Is there a gap in a qutrit chain with the moves 02 ↔ 20 and 12 ↔ 21?

Each site of an infinite chain has the states |0⟩, |1⟩, |2⟩, and H = Σhᵢ, where hᵢ acts on 2 consecutive sites as P₁ + P₂ + P₃, with orthogonal projectors on
P₁: |02⟩ + 3|20⟩
P₂: |12⟩ − 2|21⟩
P₃: the span of |10⟩, |11⟩, |22⟩
Bound Δ, the infimum of the positive spectrum over all finite defects and domain walls between zero-energy states.

All bounds are rounded outwards (lower ones down, upper ones up). The percentage width comes from the printed bounds, as does the percentage after “at least”, which is rounded down.

The moves conserve the counts N(1) and N(2). Up to period 3, the repeating pattern on which no term acts is 0.

Upper bounds. H maps a finite defect in such patterns only to other shapes and positions of it, and any positive level among these is at least Δ (z is the Bloch phase per step, tried at ±1). A search of hundreds of defects for low levels gave these examples:
- …000 1 000… cannot move. On it H = 1.
- …000 2 000… only hops, in steps of 1. On it 10H = 10 + 3z + 3z⁻¹. At z = −1 this is 2/5.

On 3 sites, h₁+h₂ splits the strings on which it acts into connected classes:
002 020 200: [[1,3,0], [3,10,3], [0,3,9]]/10, eigenvalues 0, 7/10, 13/10
010 (and 3 more with this spectrum): 1
012 021 201: [[2,−4,0], [−4,9,3], [0,3,9]]/10, characteristic polynomial x(25x² − 50x + 23), eigenvalues 0, (5 − √2)/5, (5 + √2)/5
022 202 220: [[11,3,0], [3,10,3], [0,3,19]]/10, eigenvalues 7/10, 13/10, 2
102 120 210: [[11,3,0], [3,11,−4], [0,−4,18]]/10, characteristic polynomial (x − 2)(25x² − 50x + 23), eigenvalues (5 − √2)/5, (5 + √2)/5, 2
110 (and 2 more with this spectrum): 2
112 121 211 (and 1 more with this spectrum): [[6,−2,0], [−2,5,−2], [0,−2,9]]/5, eigenvalues 3/5, 7/5, 2

A short certificate, checked exactly, is M = {h₁,h₂} + ΣᵢΣ_P aᵢ(P) Pᵢ ≥ 0, where h = ΣP:
projector | a₁, a₂ | 1 − Σa
P₁ | 1/2, 3/10 | 1/5
P₂, P₃ | 2/5, 2/5 | 1/5
The anticommutators have total weight 1 at distance 1, as in H², and farther terms commute and have products ≥ 0. So the translates of M add up to at most H² − (1/5)H, and Δ ≥ 1/5. On each class of connected states on which a term acts, M is
002 020 200: [[3,12,9], [12,50,42], [9,42,45]]/100, characteristic polynomial x(5000x² − 4900x + 273), eigenvalues 0, 0.0593, 0.921
010 (and 3 more with this spectrum): 2/5
012 021 201: [[8,−20,−12], [−20,53,39], [−12,39,45]]/100, characteristic polynomial x(1250x² − 1325x + 138), eigenvalues 0, 0.117, 0.943
022 202 220: [[65,48,9], [48,66,66], [9,66,247]]/100, characteristic polynomial 25000x³ − 94500x² + 74765x − 6477, eigenvalues 0.0986, 0.969, 2.71
102 120 210: [[63,45,−12], [45,71,−92], [−12,−92,232]]/100, characteristic polynomial 6250x³ − 22875x² + 15580x − 774, eigenvalues 0.0539, 0.827, 2.78
110 (and 2 more with this spectrum): 14/5
112 121 211 (and 1 more with this spectrum): [[22,−16,4], [−16,18,−22], [4,−22,58]]/25, eigenvalues 0, 28/25, 14/5

Lower bounds. Let εₘ be the least nonzero level of m consecutive terms with open ends. Terms more than 1 apart commute, so their products are ≥ 0, and ‖h‖ ≤ 1. Squaring the block and adding its translates, as Knabe did, then gives Δ ≥ (mεₘ − 1)/(m − 1). Gosset and Mozgunov's weights j(m + 1 − j) on the terms give (ε₇ − 1/12) at m = 7. More flexibly, a semidefinite program makes Σᵢⱼhᵢhⱼ/(m − |i − j|) − γΣhᵢ/m + Y⊗1 − 1⊗Y ≥ 0 on the block, where Y acts on the excited states of m − 1 terms, within each class of strings that they connect. Over all translates Y cancels and only distant products are missing, so H² ≥ γH and Δ ≥ γ.
m | largest matrix | εₘ ≥ | in the class of | Knabe | Gosset–Mozgunov | unknowns in Y | γ | seconds
2 | 3 | 3/5 | 112 | 1/5 | 1/5 | 5 | 0.342 | 0.03
3 | 6 | 0.5081 | 0122 | 0.262 | 0.289 | 37 | 0.399999 | 0.09
4 | 10 | 0.4701 | 00122 | 0.293 | 0.321 | – | not run | 0.03
5 | 20 | 0.4501 | 000122 | 0.312 | 0.336 | – | not run | 0.08
6 | 35 | 0.4379 | 0000122 | 0.325 | 0.343 | – | not run | 0.2
7 | 70 | 0.4299 | 00000122 | 0.334 | 0.346 | – | not run | 0.5

What mattered at m = 3. Each version of that inequality is limited by a worst block state (uncertified), whose products at distance 0, 1, … add up to about the best γ, in units of its energy. With Y = 0 it has 17, 50, 33% of its energy on successive terms, whereas Y forces equal shares.
version | % of its energy in the leading parts of h | products by distance | γ
Y = 0 | P₃: 44, P₂: 39, P₁: 17 | 1.000, −0.738, 0.0001 | 0.262
no products beyond distance 1 | P₂: 55, P₃: 45 | 1.000, −0.654 | 0.345
full | P₁: 100 | 1.000, −0.600, ≈0 | 0.399999

So 0.399999 ≤ Δ ≤ 2/5, a width of under 0.001% of the upper bound. The level ε₇ exceeds Δ by at least 7.4%.